A Delsarte–Yudin test of a set of 3 × 9 product states as a ground state of exp(−2r²) on ℂP⁵

N = 27 pure states of a system with 6 levels act as classical particles. Unit vectors x and y have the distance r = √(1 − |⟨x,y⟩|²). The energy E sums exp(−2r²) over all 351 pairs, and E₀ is its minimum. The candidate is the products of one each of a qubit's 3 trine states and a qutrit's 9 equiangular (Hesse) states.

Bounds are rounded outwards (lower ones down, upper ones up). Unlike other decimals, differences from a bound (also as percentages) use its printed value.

Squared overlaps multiply. Within the factors they are 1 (×1), 1/4 (×2); 1 (×1), 1/4 (×8).

With t = |⟨x,y⟩|², a pair has f(t) = exp(2t − 2). The zonal polynomials of ℂP⁵ are P₁ = (6t − 1)/5, P₂ = (28t² − 14t + 1)/15, P₃ = (120t³ − 108t² + 24t − 1)/35, … Decimals are calculated from unrounded values, and then rounded.
t | partners n | f | P₁ | P₂ | P₃
1/16 | 16 | 0.153355 | −1/8 | 1/64 | 11/3584
1/4 | 10 | 0.22313 | 1/10 | −1/20 | 1/280
So E/N = ½ Σ n f = 2.34249. The candidate's structure factors S_k = 1 + Σ n P_k are S₁ = 0, S₂ = 3/4, S₃ = 243/224, so it's a 1-design. Any configuration's S_k are sums of squares, and for h = Σ c_k P_k,
2E/N = 27c₀ − h(1) + Σ n (f − h) + Σ_(k≥1) c_k S_k.
A bound needs h ≤ f and c₁, c₂, … ≥ 0.

Interpolating f at its own 1/16, 1/16, 1/4, 1/4 gives Newton coefficients 0.153355, 0.30671, 0.34893, 0.24751, and h = 0.197222 + 0.384775 P₁ + 0.256539 P₂ + 0.0721904 P₃. It proves E₀/N ≥ 2.2071, and misses the candidate by (c₂S₂ + c₃S₃)/2 ≈ 0.135.

With S₁ = 0 the 26 partners have the mean t = 7/52, so Jensen's inequality suggests a tangent there. At t = 7/52, f = 0.177148 and f′ = 0.354296, so the tangent is h = 0.188504 + 0.295247 P₁. The slack f − h = (t − 7/52)² f⁽²⁾(ξ)/2 is nonnegative, like every derivative of f. Hence E₀/N ≥ (27c₀ − h(1))/2 ≈ (27 × 0.188504 − 0.483751)/2, and
2.3029 ≤ E₀/N ≤ 2.3425.

These bounds differ by 0.0396, which is 18% of the 0.224 saved over random positions. Of the slack, 35.5% comes from t = 1/16 and 64.5% from t = 1/4. The candidate is not a ground state: numerical descent reaches a verified E/N ≤ 2.3044, which is below the candidate's E/N by 0.0381, or 96% of the gap. So 2.3029 ≤ E₀/N ≤ 2.3044.